Density-matrix bounds for NaO⁻ as its bond stretches, (6e, 7o)

The bond length is set to r = 1.6, 1.94, 2.3, 2.8, 3.3, 3.9 and 4.8 Å. At each point H is the Coulomb Hamiltonian of 6 electrons in the 7 natural orbitals of a ¹A₁ CASSCF/cc-pVTZ solution, with 7 inner orbitals (5 a₁, 1 b₁, 1 b₂) kept full. The orbitals are instead those of ¹B₁ at 2.8, 3.3, 3.9 and 4.8 Å. This finite model is defined by its integrals in double precision, and its lower bounds say nothing about the continuum.

Orbitals at 1.94 Å (C2v labels; main atomic weights; outer means beyond the valence shells):
1 (b₁), 2 (b₂): O 2pπ
3 (a₁): σ; O 2p 50%, Na 3s 35%
4 (a₁): σ*; O 2p 50%, Na 3s 30%
5 (b₁), 6 (b₂): outer O pπ
7 (a₁): outer O pσ

E(r) is H's lowest singlet eigenvalue, in millihartree (mEh) from −236.562 hartree. The correlation energy will mean its depth below Φ, the closed-shell determinant of these orbitals with most weight in that state (or the lowest, where none has any). How do the lower bounds hold up along this path, and do MP2 or coupled cluster fall below them?

Energy bounds are rounded outwards (lower ones down, upper ones up), and MP2, CCSD and CCSD(T) energies towards E. The bounds' gaps, and the percentages that follow, come from the printed numbers.

⟨H⟩ is linear in the one- and two-electron density matrices (the moments), so its minimum under conditions that every state obeys is a lower bound, here certified in interval arithmetic. The minimizing moments are called the optimum. With annihilators a, occupations n = a†a and their total N, ⟨B†B⟩ ≥ 0 for any linear combination B of monomials aa (D), a†a† (Q) or a†a (G). For aaa (T1) or a†aa (T2), the three-electron terms cancel in ⟨B†B + BB†⟩ ≥ 0. The moments are spin-invariant, and obey the sum rules ⟨X(N − 6)⟩ = ⟨XS_z⟩ = 0 for X = 1 or a†a.

Full CI gives the trial state Ψ, which is numerically exact, so the gaps below are the lower bounds' own slack.
r | state | natural occupations | weight of Φ | correlation energy | E ≤
1.6 Å | ¹A₁ | 1.98 1.98 1.25 0.74 0.02 0.02 0.01 | 0.61 | 212 | −157.426
1.94 Å | ¹A₁ | 1.97 1.97 1.26 0.73 0.03 0.03 0.01 | 0.62 | 211 | −211.123
2.3 Å | ¹A₁ | 1.97 1.97 1.25 0.74 0.03 0.03 0.01 | 0.61 | 213 | −208.877
2.8 Å | ¹B₁ | 1.97 1.97 1.00 0.99 0.03 0.03 0.01 | < 0.01 | 371 | −198.134
3.3 Å | ¹B₁ | 1.98 1.97 1.00 0.99 0.03 0.02 0.01 | < 0.01 | 355 | −179.308
3.9 Å | ¹B₁ | 1.98 1.97 1.00 0.99 0.03 0.02 0.01 | < 0.01 | 339 | −162.620
4.8 Å | ¹B₁ | 1.98 1.97 1.00 0.99 0.03 0.02 0.01 | < 0.01 | 314 | −146.240
At 2.8 Å, 3.3 Å, 3.9 Å and 4.8 Å, Φ is a poor reference. It may lie well above the Hartree–Fock determinant, which would make the relative gaps there look smaller.

Lower bounds, with each gap as a share of the correlation energy:
r | DQ | DQG | DQG+T1 | DQG+T1+T2
1.6 Å | −905 (353%) | −166.76 (4.4%) | −164.76 (3.5%) | −157.707 (0.13%)
1.94 Å | −992 (370%) | −222.89 (5.6%) | −220.79 (4.6%) | −211.464 (0.16%)
2.3 Å | −1009 (376%) | −223.97 (7.1%) | −222.60 (6.4%) | −209.922 (0.49%)
2.8 Å | −992 (214%) | −210.79 (3.4%) | −208.70 (2.8%) | −198.523 (0.10%)
3.3 Å | −979 (225%) | −192.29 (3.7%) | −189.93 (3.0%) | −179.698 (0.11%)
3.9 Å | −955 (234%) | −175.71 (3.9%) | −173.13 (3.1%) | −162.991 (0.11%)
4.8 Å | −913 (244%) | −159.13 (4.1%) | −156.36 (3.2%) | −146.572 (0.11%)
mean seconds | 0.03 | 0.05 | 0.1 | 0.6

Next is the DQG optimum, uncertified. An eigenvalue is the least value of a condition's mean square over B with coefficients of norm 1 (– if above −10⁻⁵). At 1.94 Å, 2.3 Å, 2.8 Å, 3.3 Å, 3.9 Å and 4.8 Å another singlet is so close that the optimum may resemble a mixture of states.
r | DQG gap | largest difference from Ψ's occupations | T1 eigenvalue | T2 eigenvalue | gap closed by T1
1.6 Å | 9.334 | 0.017 | −0.0032 | −0.0084 | 21%
1.94 Å | 11.767 | 0.17 | −0.0039 | −0.0083 | 18%
2.3 Å | 15.093 | 0.39 | −0.0042 | −0.0093 | 9.1%
2.8 Å | 12.656 | 0.28 | −0.0072 | −0.011 | 17%
3.3 Å | 12.982 | 0.29 | −0.0080 | −0.011 | 18%
3.9 Å | 13.09 | 0.32 | −0.0084 | −0.011 | 20%
4.8 Å | 12.89 | 0.34 | −0.0084 | −0.011 | 21%

At 1.94 Å, Ψ has the leading weights |2220000⟩ 0.616, |2202000⟩ 0.354, |1120110⟩ 0.0054 (digits are occupations of that point's natural orbitals, in order). The DQG optimum violates T1, for example on orbitals 3 [σ], 4 [σ*] and 7 [outer O pσ]. Take B₁ = a₄↑a₃↓a₃↑, B₂ = a₄↓a₄↑a₃↑ and B₃ = a₇↓a₄↑a₃↑ (braces are anticommutators).
rounded mean of | Ψ | DQG
{B₁†, B₁} = n₃↑n₃↓n₄↑ + (1−n₃↑)(1−n₃↓)(1−n₄↑) = 1 − n₃↑ − n₃↓ − n₄↑ + n₃↑n₃↓ + n₃↑n₄↑ + n₃↓n₄↑ | 0.0017 | 0.0837
{B₂†, B₂} = n₃↑n₄↑n₄↓ + (1−n₃↑)(1−n₄↑)(1−n₄↓) | 0.0024 | 0.0419
{B₃†, B₃} = n₃↑n₄↑n₇↓ + (1−n₃↑)(1−n₄↑)(1−n₇↓) | 0.0041 | 0.0016
{B₁†, B₂} = −[n₃↑n₄↑ − (1−n₃↑)(1−n₄↑)]a†₃↓a₄↓ = (1 − n₃↑ − n₄↑)a†₃↓a₄↓ | 0.0018 | 0.0587
{B₁†, B₃} = −[n₃↑n₄↑ − (1−n₃↑)(1−n₄↑)]a†₃↓a₇↓ = (1 − n₃↑ − n₄↑)a†₃↓a₇↓ | −0.0001 | −0.0049
{B₂†, B₃} = [n₃↑n₄↑ − (1−n₃↑)(1−n₄↑)]a†₄↓a₇↓ = −(1 − n₃↑ − n₄↑)a†₄↓a₇↓ | −0.0001 | −0.0063
For B = 2B₁ − 3B₂ − 3B₃, the last column gives ⟨B†B + BB†⟩ = 4×0.0837 + 9×0.0419 + 9×0.0016 − 12×0.0587 + 12×0.0049 − 18×0.0063 = −0.0327, against 0.0431 in Ψ. Alone, this 3×3 block gains next to nothing.

That optimum also violates T2, for example on orbitals 1 [O 2pπ], 3 [σ], 4 [σ*] and 5 [outer O pπ]. Take B₁ = a†₃↓a₅↑a₁↑ and B₂ = a†₄↓a₅↑a₁↑.
rounded mean of | Ψ | DQG
{B₁†, B₁} = n₁↑(1−n₃↓)n₅↑ + (1−n₁↑)n₃↓(1−n₅↑) = n₃↓ − n₁↑n₃↓ + n₁↑n₅↑ − n₃↓n₅↑ | 0.0004 | 0.0409
{B₂†, B₂} = n₁↑(1−n₄↓)n₅↑ + (1−n₁↑)n₄↓(1−n₅↑) | 0.0004 | 0.0198
{B₁†, B₂} = −[n₁↑n₅↑ − (1−n₁↑)(1−n₅↑)]a†₄↓a₃↓ = (1 − n₁↑ − n₅↑)a†₄↓a₃↓ | 0.0000 | −0.0298
In the last column the cross term's size exceeds the Cauchy–Schwarz limit √(0.0409×0.0198) = 0.0285. For B = 2B₁ + 3B₂, ⟨B†B + BB†⟩ = 4×0.0409 + 9×0.0198 − 12×0.0298 = −0.0158, against 0.0052 in Ψ. Alone, this 2×2 block gains next to nothing.

At 2.3 Å, where the DQG gap is largest in mEh, Ψ has the leading weights |2220000⟩ 0.608, |2202000⟩ 0.361, |1120110⟩ 0.0054. The DQG optimum violates T2, for example on orbitals 3 [σ], 4 [σ*] and 7 [outer O pσ]. Take B₁ = a†₄↓a₄↑a₃↑, B₂ = a†₃↓a₄↑a₃↑ and B₃ = a†₇↓a₇↑a₃↑.
rounded mean of | Ψ | DQG
{B₁†, B₁} = n₃↑n₄↑(1−n₄↓) + (1−n₃↑)(1−n₄↑)n₄↓ = n₄↓ + n₃↑n₄↑ − n₃↑n₄↓ − n₄↑n₄↓ | 0.0026 | 0.1817
{B₂†, B₂} = n₃↑(1−n₃↓)n₄↑ + (1−n₃↑)n₃↓(1−n₄↑) | 0.0032 | 0.1118
{B₃†, B₃} = n₃↑n₇↑(1−n₇↓) + (1−n₃↑)(1−n₇↑)n₇↓ | 0.0019 | 0.0020
{B₁†, B₂} = −[n₃↑n₄↑ − (1−n₃↑)(1−n₄↑)]a†₃↓a₄↓ = (1 − n₃↑ − n₄↑)a†₃↓a₄↓ | −0.0021 | −0.1431
{B₁†, B₃} = [n₃↑ + (1−n₃↑)]a†₄↑a†₇↓a₇↑a₄↓ = a†₄↑a†₇↓a₇↑a₄↓ | −0.0017 | −0.0018
{B₂†, B₃} = [n₃↑ + (1−n₃↑)]a†₄↑a†₇↓a₇↑a₃↓ = a†₄↑a†₇↓a₇↑a₃↓ | 0.0020 | −0.0033
For B = 2B₁ + 3B₂ + 3B₃, the last column gives ⟨B†B + BB†⟩ = 4×0.1817 + 9×0.1118 + 9×0.0020 − 12×0.1431 − 12×0.0018 − 18×0.0033 = −0.0472, against 0.0467 in Ψ. Alone, this 3×3 block gives E ≥ −223.90, closing 0.5% of the gap.

That optimum also violates T1, for example on orbitals 3 [σ], 4 [σ*] and 7 [outer O pσ]. For B = a₇↑a₄↑a₃↑, {B†, B} = n₃↑n₄↑n₇↑ + (1−n₃↑)(1−n₄↑)(1−n₇↑) = 1 − n₃↑ − n₄↑ − n₇↑ + n₃↑n₄↑ + n₃↑n₇↑ + n₄↑n₇↑ has the mean 0.0005 in Ψ, but −0.0014 in that optimum. Alone, this inequality gains next to nothing.

At 4.8 Å, Ψ has the leading weights |2211000⟩ 0.971, |1111110⟩ 0.0081, |2011200⟩ 0.0069. The DQG optimum violates T1, for example on orbitals 3 [Na 3sσ] and 5 [outer O pσ]. For B = a₅↑a₃↓a₃↑, {B†, B} = n₃↑n₃↓n₅↑ + (1−n₃↑)(1−n₃↓)(1−n₅↑) = 1 − n₃↑ − n₃↓ − n₅↑ + n₃↑n₃↓ + n₃↑n₅↑ + n₃↓n₅↑ has the rounded mean 0.000 in Ψ, but −0.008 in that optimum. Alone, this inequality, the better of two tried, gives E ≥ −157.89, closing 9.6% of the gap.

MP2, CCSD (iterated from the CISD amplitudes) and CCSD(T) are floating-point values for the same H, on the restricted Hartree–Fock solution that Φ relaxes to. A value below a lower bound is marked with the first rung that shows it. A – means that the method was not run, the reference being too poor, or did not converge. Unmarked values lie above E.
r | HOMO–LUMO gap (hartree) | MP2 | CCSD | CCSD(T)
1.6 Å | 0.17 | −145.9 | −147.7 | −164.7 < DQG+T1+T2
1.94 Å | 0.17 | −200.9 | −201.0 | −217.1 < DQG+T1+T2
2.3 Å | 0.16 | −196.6 | −198.1 | −212.4 < DQG+T1+T2
2.8 Å | – | – | – | –
3.3 Å | – | – | – | –
3.9 Å | – | – | – | –
4.8 Å | – | – | – | –
CCSD(T) is below this H's exact energy at 1.6 Å, 1.94 Å and 2.3 Å, at 1.6 Å by at least −157.707 − (−164.7) = 6.993 mEh (3.3% of the correlation energy).

One point's lower bound and another's upper bound enclose E(4.8 Å) − E(1.94 Å), which the trial energies put at 64.883.
conditions | at least | at most | width over that
DQG | −159.13 − (−211.123) = 51.993 | −146.240 − (−222.89) = 76.65 | 38%
DQG+T1 | −156.36 − (−211.123) = 54.763 | −146.240 − (−220.79) = 74.55 | 30%
DQG+T1+T2 | −146.572 − (−211.123) = 64.551 | −146.240 − (−211.464) = 65.224 | 1.0%
DQG+T1+T2 proves that 1.94 Å is the lowest of these points in this orbital space, whereas DQG+T1 cannot rule out 2.3 Å.